Weighted clusters for the spin-1/2 Heisenberg model on a bond-depleted square lattice, J = (1, 0.6, 1, 0.5)

Spins 1/2 sit on an infinite square lattice with 1/4 of its bonds removed. Its 2D cell has four sites (A1, A2, B1, B2), and A1(1,0) is A1 shifted by (1,0) cells. Each cell's six bonds form four symmetry classes:
class 1, J₁ = 1: A1–A1(1,0), A2–A2(1,0) (making chains)
class 2, J₂ = 0.6: A1–B2, A2–B1 (making dimers)
class 3, J₃ = 1: A1–A2 (making dimers)
class 4, J₄ = 0.5: B1–B2(0,1) (making dimers)
H = Σ J Sᵢ·Sⱼ counts each bond once, with ħ = 1. Bound the ground-state energy per site, e.

Bounds are rounded outwards (lower ones down, upper ones up). Unless stated otherwise, gaps and percentages come from the printed numbers.

Let c₁, c₂, c₃, c₄ be the means of ⟨S·S⟩ over each class. Then e = 0.5 c₁ + 0.3 c₂ + 0.25 c₃ + 0.125 c₄. Adding angular momenta shows c₂ + c₄ ≥ −1 on a two-arm star (B1, A2, B2(0,1)), 2c₁ + c₃ ≥ −5/4 on a three-arm star (A1, A2, A1(1,0), A1(−1,0)) and 2c₁ + c₂ + c₃ ≥ −3/2 on a four-arm star (A1, A2, B2, A1(1,0), A1(−1,0)). Multiplying by 0.125, 0.075 and 0.175 and summing gives e ≥ −0.4813.

Any state bounds e from above. These repeat a unit along the given cell vectors, perhaps with commuting or disjoint gates on top, so that interval arithmetic can evaluate them on the infinite lattice.
optimized unit | repeated by | e ≤
eight unentangled spins | (2,0) (0,1) | −0.2937
eight spins with 12 commuting gates exp(−iθSᶻSᶻ), one a bond, in local axes | (2,0) (0,1) | −0.3936
one 16-site and four 2-site clusters | (6,0) (0,1) | −0.3823
one 16-site cluster joined by one 4-site and four 2-site gates | (4,0) (0,1) | −0.4084

For Anderson's cluster bound, spread one cell's total couplings, 2 for c₁, 1.2 for c₂, 1 for c₃ and 0.5 for c₄, over the matching terms in a cluster, to make an operator W. Averaged over its symmetry copies, ⟨W⟩ = 4e in the ground state, so e ≥ λ/4 for its lowest eigenvalue λ. The weights can be tuned, and other terms added with weights that cancel over equivalent places, since neither changes that average. These are five of 38 clusters tried with tuned weights, each the best trade-off of bound and simplicity in its size range, except III, picked as a weaker contrast:
I, B1 with its two neighbours and four further sites: B1, A2, B2(0,1), A1, A1(0,1), A2(1,0), A2(−1,0)
II, a class-1 bond with its six neighbours and two further sites: A1, A1(1,0), A2, A2(1,0), B2, B2(1,0), A1(−1,0), A1(2,0), B1(0,−1), B1(1,−1)
III, an octagon with four of its eight neighbours: A1, B2, B1(0,−1), A2(0,−1), A2(1,−1), B1(1,−1), B2(1,0), A1(1,0), A2, A1(0,−1), A2(1,0), A1(1,−1)
IV, B1 with its two neighbours and ten further sites: B1, A2, B2(0,1), A1, A1(0,1), A2(0,1), A2(1,0), A2(−1,0), B2, A1(1,0), A1(−1,0), A2(2,0), A2(−2,0)
V, a square with its eight neighbours and four further sites: A1, A2, A2(1,0), A1(1,0), A1(−1,0), A2(−1,0), A1(2,0), A2(2,0), B1, B2, B1(1,0), B2(1,0), B1(0,−1), B2(0,1), B1(1,−1), B2(1,1)

The table has certified lower bounds on e, with the number of free weights in brackets. The gap is from a row's best bound to the best trial state's energy, relative to that energy's magnitude, 0.4084.
cluster | sites | bonds by class | equal weights | tuned weights | added pair terms | added four-site terms | gap | seconds
I | 7 | 2+2+1+1 | −0.4758 | −0.4517 (1) | −0.4517 (2) | none free | 11% | <0.1
II | 10 | 4+2+2+2 | −0.4785 | −0.4513 (2) | −0.4476 (6) | −0.4474 (24) | 9.5% | 0.5
III | 12 | 4+4+4+2 | −0.5295 | −0.5180 (1) | none free | none free | 27% | 0.5
IV | 13 | 6+3+4+1 | −0.4763 | −0.4428 (6) | −0.4341 (19) | not run | 6.3% | 3
V | 16 | 6+4+4+4 | −0.4583 | −0.4357 (2) | −0.4319 (8) | not run | 5.8% | 21
On V, tuned weights close 45% of the gap from −0.4583 and added pair terms 7.6%. The 10 sites of II beat the 12 of III by 0.0706.

Number the sites of V from 1 to 16. Each row's terms share its weight evenly.
for | terms | equal weight | mean in a ground state of that W | tuned weight
c₁ | 1–4, 2–3 | 2/3 | −0.270 | 1.05
c₁ | 1–5, 2–6, 3–8, 4–7 | 4/3 | −0.435 | 0.95
c₂ | 1–10, 2–9, 3–11, 4–12 | 1.2 | −0.331 | 1.2
c₃ | 1–2, 3–4 | 0.5 | −0.286 | 0.99
c₃ | 5–6, 7–8 | 0.5 | −0.465 | 0.01
c₄ | 9–14, 10–13, 11–16, 12–15 | 0.5 | −0.600 | 0.5
Equal weights let c₁ be −0.435 on 1–5 but −0.270 on the equivalent 1–4. Tuning gives these two terms the weights 0.24 and 0.53, and both means become −0.372 in a mixture of the tuned W's lowest states. For total Sᶻ = 0, 1, 2, 3, 4, W's lowest levels are −1.7425, −1.7090, −1.6466, −1.5559, −1.4343, and no other sector goes below the least of them. With these rounded weights, interval Cholesky factorization proves W ≥ −1.7426, so e ≥ −0.4357.

That optimum still tells apart operators that the lattice makes equivalent. Added terms equalize the sets (a), (b) and (c) in turn, each the best of up to four tried, using three of the six further free weights.
set | added terms | mean just before its turn | weight
(a) | S·S on 1–12, 2–11, 3–9, 4–10 | 0.157 | −0.27
(a) | S·S on 5–10, 6–9, 7–12, 8–11 | 0.208 | 0.27
(b) | S·S on 1–16, 2–15, 3–13, 4–14 | 0.147 | −0.4
(b) | S·S on 5–14, 6–13, 7–16, 8–15 | 0.161 | 0.4
(c) | S·S on 1–11, 2–12, 3–10, 4–9 | −0.151 | −0.12
(c) | S·S on 5–9, 6–10, 7–11, 8–12 | −0.145 | 0.12
The six earlier weights are now 1.01, 0.99, 1.2, 1.02, −0.02, 0.5. With this rounding, W ≥ −1.7283, so e ≥ −0.4321, a gain of 0.0036. With unrounded weights, the three steps bring 89%, 8% and 3% of the gain. The table's −0.4319 comes from a separate certificate, with all eight free weights tuned to seven decimals.

The best lower bound is the table's entry for V with added pair terms, whose certificate isn't printed. So −0.4319 ≤ e ≤ −0.4084, which is 0.1147 to 0.1382 below the unentangled state's −0.2937. Quantum Monte Carlo on 960 sites at temperature 1/40 gives an uncertified −0.4131 ± 0.0001, 80% of the way from the lower bound to the upper.
uncertified mean | optimum of cluster V | best trial state | difference × coefficient in e
c₁ | −0.3692 | −0.3343 | 0.0175
c₂ | −0.2671 | −0.2642 | 0.0009
c₃ | −0.3586 | −0.3717 | −0.0033
c₄ | −0.6199 | −0.5533 | 0.0083
The last column adds up to 0.0234, which differs from cluster V's gap of 0.0235 owing to rounding.

Retuning cluster IV, without added terms, at other values of J₄ gives these bounds, beside its uncertified means:
J₄ | e ≥ | c₁ | c₂ | c₃ | c₄
−0.1 | −0.3944 | −0.35 | −0.43 | −0.35 | 0.20
0.1 | −0.3955 | −0.35 | −0.42 | −0.35 | −0.33
0.3 | −0.4166 | −0.36 | −0.38 | −0.35 | −0.48
0.7 | −0.4720 | −0.37 | −0.29 | −0.37 | −0.61
0.9 | −0.5031 | −0.38 | −0.25 | −0.38 | −0.64
1.3 | −0.5693 | −0.38 | −0.20 | −0.39 | −0.68
Used as a trial state at another J₄, the original ground state has energy e + (0.25 c₄)(J₄ − 0.5), which can't be below that row's bound. Since e ≤ −0.4084, J₄ = 0.1 gives c₄ ≤ (−0.3955 + 0.4084)/(−0.1) ≤ −0.129.